Handy–Bessis bounds for the double well 0.1x¹² − 0.1x⁴

A particle on the whole line has H = p² + V, with V = 0.1x¹² − 0.1x⁴ and ħ = 2m = 1. V has local minima of −0.0385 at x ≈ ±0.872; a local maximum of 0 at x = 0. Bound the lowest level, E₀.

Bounds, including derived ones, are rounded outwards (lower ones down, upper ones up). Widths come from the printed numbers.

The lowest state has no node, so μₜ = ∫xᵗψ dx are the moments of a positive measure. For a test function h, (H − E)h = R with
  R = −h″ + (0.1x¹² − 0.1x⁴ − E)h.
At E = E₀, ∫Rψ dx = 0. Taking h = xᵗ for even t gives
  0.1μₜ₊₁₂ − 0.1μₜ₊₄ − Eμₜ − t(t − 1)μₜ₋₂ = 0
With μ₀ = 1, in terms of E, μ₂, μ₄, μ₆, μ₈ and μ₁₀,
  μ₁₂ = 10E + μ₄
  μ₁₄ = 20 + 10Eμ₂ + μ₆
  μ₁₆ = 120μ₂ + 10Eμ₄ + μ₈
  μ₁₈ = 300μ₄ + 10Eμ₆ + μ₁₀
  μ₂₀ = 10E + μ₄ + 560μ₆ + 10Eμ₈

Their Hankel matrix must be positive. For instance,
  μ₈μ₁₂ − μ₁₀² = 10Eμ₈ − μ₁₀² + μ₄μ₈ ≥ 0
  μ₁₀μ₁₄ − μ₁₂² = −100E² + 20μ₁₀ − 20Eμ₄ + 10Eμ₁₀μ₂ + μ₁₀μ₆ − μ₄² ≥ 0
Where that fails, some h has R > 0, which the integral above forbids at E₀. At E = 0.3,
  h = x⁴ − 10x² + 30
  h″ = 12x² − 20
  R = 0.1x¹⁶ − x¹⁴ + 3x¹² − 0.1x⁸ + x⁶ − 3.3x⁴ − 9x² + 11
R is positive, with minimum 1.7 at x ≈ ±1.01. As h > 0 too, the local energy E + R/h exceeds E, and E₀ > 0.3 (Barta).
At E = 1.4,
  h = x⁶ − 20x⁴ + 140x² − 210
  h″ = 30x⁴ − 240x² + 280
  R = 0.1x¹⁸ − 2x¹⁶ + 14x¹⁴ − 21x¹² − 0.1x¹⁰ + 2x⁸ − 15.4x⁶ + 19x⁴ + 44x² + 14
R is positive, with minimum 14 at x = 0. Here h changes sign at x ≈ ±1.42. Kept only where h < 0, so that hR < 0, the test function is a trial state of energy below E, so E₀ < 1.4.
The table has the best bounds found as more moments are used, each with an exactly checked h. Diagonalization guides the search for E. The interval's width is relative to the first excitation energy, E₁ − E₀ ≈ 2.84.

moments up to | largest parity block | E₀ | width | seconds
x¹² | 4 | ≥ −0.1 | — | 0.01
x¹⁴ | 4 | ≥ −0.1 | — | 0.02
x¹⁶ | 5 | ≥ 0.49 | — | 0.02
x²⁰ | 6 | [0.90, 1.09] | 0.067 | 0.02
x²⁴ | 7 | [0.912, 0.966] | 0.019 | 0.03
x²⁸ | 8 | [0.9508, 0.964] | 0.0046 | 0.03
x³² | 9 | [0.9511, 0.95378] | 9.4×10⁻⁴ | 0.04
x⁴⁰ | 11 | [0.95322, 0.953331] | 3.9×10⁻⁵ | 0.08

Any positive factor may multiply both the measure and the test function, which changes the recursion. With moments up to x²⁰, and factors scaled to the diagonalized state's size:

factor | E₀ | width
exp(−0.3x²) | [0.906, 1.14] | 0.082
exp(−0.7x²) | [0.82, 1.10] | 0.099
exp(−2x²) | [0.80, 1.16] | 0.13
exp(−0.2x⁴) | [0.914, 1.04] | 0.044
exp(−0.4x⁴) | [0.89, 1.04] | 0.053
exp(−x⁴) | [−133.8, 1.5] | 48

With the factor exp(−0.2x⁴),
  R = −h″ + 1.6x³h′ + (0.1x¹² − 0.64x⁶ − 0.1x⁴ + 2.4x² − E)h
  0.1μₜ₊₁₂ − 0.64μₜ₊₆ − 0.1μₜ₊₄ + 0.8(2t + 3)μₜ₊₂ − Eμₜ − t(t − 1)μₜ₋₂ = 0
At E = 0.9,
  h = x⁸ − 8x⁶ + 21x⁴ − 40x² + 86
  h′ = 8x⁷ − 48x⁵ + 84x³ − 80x
  h″ = 56x⁶ − 240x⁴ + 252x² − 80
  R = 0.1x²⁰ − 0.8x¹⁸ + 2.1x¹⁶ − 4.64x¹⁴ + 13.62x¹² + 2.56x¹⁰ − 73.4x⁸ + 84.96x⁶ − 11.5x⁴ − 9.6x² + 2.6
R is positive, with minimum 0.39 at x ≈ ±0.567. Also h > 0, so E₀ > 0.9.
At E = 0.99,
  h = x¹⁰ − 30x⁸ + 300x⁶ − 840x⁴ + 1780x² − 3640
  h′ = 10x⁹ − 240x⁷ + 1800x⁵ − 3360x³ + 3560x
  h″ = 90x⁸ − 1680x⁶ + 9000x⁴ − 10080x² + 3560
  R = 0.1x²² − 3x²⁰ + 30x¹⁸ − 84.64x¹⁶ + 197.1x¹⁴ − 534.6x¹² + 50.61x¹⁰ + 2484.5x⁸ − 3857.4x⁶ + 2163.6x⁴ − 418.2x² + 43.6
R is positive, with minimum 18 at x ≈ ±0.384. Here h changes sign at x ≈ ±1.72, so E₀ < 0.99.

moments up to | E₀ with this factor | width | seconds
x¹² | ≥ −0.1 | — | 0.02
x¹⁴ | [−0.1, 1.6] | 0.60 | 0.02
x¹⁶ | [0.57, 1.6] | 0.36 | 0.02
x²⁰ | [0.914, 1.04] | 0.044 | 0.04
x²⁴ | [0.947, 0.974] | 0.0095 | 0.03
x²⁸ | [0.9499, 0.9540] | 0.0014 | 0.04
x³² | [0.95317, 0.9540] | 2.9×10⁻⁴ | 0.05
x⁴⁰ | [0.953302, 0.953324] | 7.7×10⁻⁶ | 0.09

E₀ is concave in the coefficient of x⁴ in V, with slope ⟨x⁴⟩. The same method gives E₀ ≥ 0.944688 at −0.13 and E₀ ≥ 0.961839 at −0.07. The chords to E₀ ≤ 0.953324 at −0.1 put ⟨x⁴⟩ in [0.2838, 0.2879], and diagonalization gives 0.2858.

Perturbation theory about the oscillator 16x², whose lowest state is exp(−2x²), multiplies that state by 1 + h₁ + h₂ + …, with
  h₁ = (78671595x² + 37860x⁴ − 221760x⁶ − 190080x⁸ − 135168x¹⁰ − 81920x¹²)/78643200
Its partial sums, of the terms as rounded, compare with the best bounds on E₀ as follows.

order | energy term | sum | (sum − nearer bound)/(E₁ − E₀)
0 and 1 | ≈ 1.999 | 1.999 | 0.37
2 | ≈ −0.494 | 1.505 | 0.19
3 | ≈ −0.234 | 1.271 | 0.11
4 | ≈ −0.169 | 1.102 | 0.052
5 | ≈ 2.760 | 3.862 | 1.0
6 | ≈ −524.802 | −520.940 | −180

Let E* be the lowest level for odd states. With test functions x exp(−0.2x⁴) h,
  R = −h″ + (1.6x³ − 2x⁻¹)h′ + (0.1x¹² − 0.64x⁶ − 0.1x⁴ + 4x² − E)h
  0.1μₜ₊₁₂ − 0.64μₜ₊₆ − 0.1μₜ₊₄ + 0.8(2t + 5)μₜ₊₂ − Eμₜ − t(t + 1)μₜ₋₂ = 0
  μ₁₂ = 10E − 40μ₂ + μ₄ + 6.4μ₆
  μ₁₄ = 60 + 10Eμ₂ − 72μ₄ + μ₆ + 6.4μ₈
  μ₁₆ = 200μ₂ + 10Eμ₄ − 104μ₆ + μ₈ + 6.4μ₁₀
At E = 3.74,
  h = x⁸ − 7.6x⁶ + 21.6x⁴ − 44x² + 69.5
  h′ = 8x⁷ − 45.6x⁵ + 86.4x³ − 88x
  h″ = 56x⁶ − 228x⁴ + 259.2x² − 88
  R = 0.1x²⁰ − 0.76x¹⁸ + 2.16x¹⁶ − 5.04x¹⁴ + 11.714x¹² + 3.736x¹⁰ − 81.1x⁸ + 140.984x⁶ − 85.334x⁴ + 10.56x² + 4.07
R is positive, with minimum 0.22 at x ≈ ±0.831. Also h > 0, so E* > 3.74.
At E = 3.9,
  h = x¹⁰ − 16x⁸ + 90x⁶ − 230x⁴ + 456x² − 706
  h′ = 10x⁹ − 128x⁷ + 540x⁵ − 920x³ + 912x
  h″ = 90x⁸ − 896x⁶ + 2700x⁴ − 2760x² + 912
  R = 0.1x²² − 1.6x²⁰ + 9x¹⁸ − 23.64x¹⁶ + 55.74x¹⁴ − 106.6x¹² − 134.5x¹⁰ + 907.56x⁸ − 1184.76x⁶ + 470.8x⁴ − 2.4x² + 17.4
R is positive, with minimum 6.0 at x ≈ ±1.04. Here h changes sign at x ≈ ±1.78, so E* < 3.9.
Moments up to x⁴⁰ put E* in [3.796012, 3.796074], and E* − E₀ in [2.842688, 2.842772].